A donor in a flat parabolic wire

The confinement has ω_x = 0.25. In effective atomic units and without spin, H = ½p² + 0.03125x² − 1/r. Enclose E, the lowest level with even parity under x → −x and even parity under y → −y, in the 2D continuum.

Bounds, including intermediate ones, are rounded outwards (lower ones down, upper ones up), and each ε up to which W ≥ 0 is proved is rounded down. Gaps and percentages come from the printed numbers.

Expanded, H = H₀ − 1/r with H₀ = ½p² + 0.03125x². Its normal modes have Ω = 0.25 along x, and motion along y is free. So its spectrum in the sector starts at E₀ = 0.125.

Dropping the harmonic terms leaves the Coulomb level n = 1/2, so E ≥ −2. Giving 0.4995p² to the attraction puts its level n = 1/2 at −2/0.999. Then H₀ − 0.4995p² starts at 0.125·√0.001 ≥ 0.003. Together, E ≥ −2.000. From above, the trial function e^(−λr) with n, abs(m) = 1/2, 0 has ⟨H⟩ = 0.5λ² − 2λ + (3/128)/λ², and λ = 2 gives E ≤ −1.994.

To prove E ≥ ε, show that H − ε has no negative eigenvalue. For a share t of the kinetic energy, write H − ε = [t(p² + λ²)/2 − 1/r] + W. The bracket is diagonal in the Sturmians, which are Coulomb functions with the common exponent λ and ⟨1/r⟩ = 1. Its entries are tλn − 1, with n = radial nodes + |m| + ½, so only the first few are negative. If W ≥ 0, then W ≥ WP(PWP)⁻¹PW for any projector P (Aronszajn), and with P on a few Sturmians that leaves a finite matrix. For one function φ, with w = ⟨s, Wφ⟩ on each Sturmian s, the determinant changes sign, so that one negative eigenvalue is lifted, if ⟨φ, Wφ⟩ + Σw²/(tλn − 1) < 0. Sturmians left out of a table have w = 0.

Take t = 0.999, λ = 2 and ε = −1.995. Then H₀ − 0.4995p² starts at 0.125·√0.001 ≥ 0.0039528. That is at least ε + tλ²/2 = 0.003, so W ≥ 0. For the single Sturmian φ with n, abs(m) = 1/2, 0,
  Wφ = [0.001/r − 0.005 + 0.03125x²]φ.
The table has each operator's element between s and φ at λ = 1. By scaling, w is their sum with the weights −0.005/2 = −0.0025 and 0.03125/2³ ≈ 0.0039063, plus 0.001 for s = φ.
s (n, abs(m)) | overlap | x² | w | tλn − 1 | w²/(tλn − 1)
1/2, 0 | 1/2 | 3/8 | 0.001215 | −0.001 | −0.001476
3/2, 0 | −1/2 | −9/8 | −0.003145 | 1.997 | 5.0e-6
5/2, 0 | 0 | 9/8 | 0.004395 | 3.995 | 4.8e-6
5/2, 2 | 0 | 5√3/8 | 0.004229 | 3.995 | 4.5e-6
7/2, 0 | 0 | −3/8 | −0.001465 | 5.993 | 3.6e-7
7/2, 2 | 0 | −√15/8 | −0.001891 | 5.993 | 6.0e-7
The last column and ⟨φ, Wφ⟩ = 0.001215 add up to −2.5e-4 < 0. That lifts the bracket's only negative entry, so E ≥ −1.995.

Now P takes all Sturmians with n ≤ N. The upper bound is Rayleigh–Ritz's in the same shells, with its own λ, and both are checked in interval arithmetic.
N | functions | λ | t | lower | upper | gap/binding | seconds, given λ
1/2 | 1 | 2 | 0.999 | −1.9941983 | −1.994140 | 2.8e-5 | 0.01
3/2 | 2 | 2 | 0.999 | −1.9941973 | −1.994174 | 1.1e-5 | 0.01
5/2 | 4 | 2 | 0.998 | −1.9941965 | −1.9941949 | 7.6e-7 | 0.01
The binding energy obeys 2.1191949 ≤ E₀ − E ≤ 2.1191965, and relative gaps use its lower end. The earlier lower bounds fall short of the best upper one by 0.27% (free atom), 0.27% (shared kinetic energy) and 0.038% (one-function projection).

At N = 3/2 and λ = 2, a small t leaves more Sturmians with tλn < 1, and a large t makes W ≥ 0 fail sooner:
t | 1/(tλ) | W ≥ 0 is proved up to ε = | lower
0.1 | 5.00 | −0.082 | none found
0.2 | 2.50 | −0.289 | none found
0.5 | 1.00 | −0.912 | −1.994265
0.999 | 0.501 | −1.9941 | −1.9941973
0.9995 | 0.500 | −1.99621 | −1.99621

The best Ritz function's moments (uncertified), with the first trial's in brackets, are ⟨1/r⟩ ≈ 4.01 (4.00), ⟨x²⟩ ≈ 0.184 (0.188) and ⟨y²⟩ ≈ 0.186 (0.188).

Other levels, bounded the same way:
sector | level | lower | upper | level − E ≥ | ≤
odd in x, even in y | 1 | −0.0705 | −0.0704 | 1.9236 | 1.9238
even in x, odd in y | 1 | −0.1669 | −0.1668 | 1.8272 | 1.8274
odd in x, odd in y | 1 | 0.1833 | 0.1834 | 2.1774 | 2.1776

The sector's lowest level of H + gx² is concave in g, and its slope is the mean ⟨x²⟩. So the chords between lower bounds at ±g and E ≤ −1.9941949 enclose that mean.
g | lower at g | lower at −g | mean ≥ | ≤
0.009 | −1.9925448 | −1.9958568 | 0.1833 | 0.1847
0.0009 | −1.9940310 | −1.9943622 | 0.1821 | 0.1859
0.00009 | −1.9941800 | −1.9942131 | 0.165 | 0.203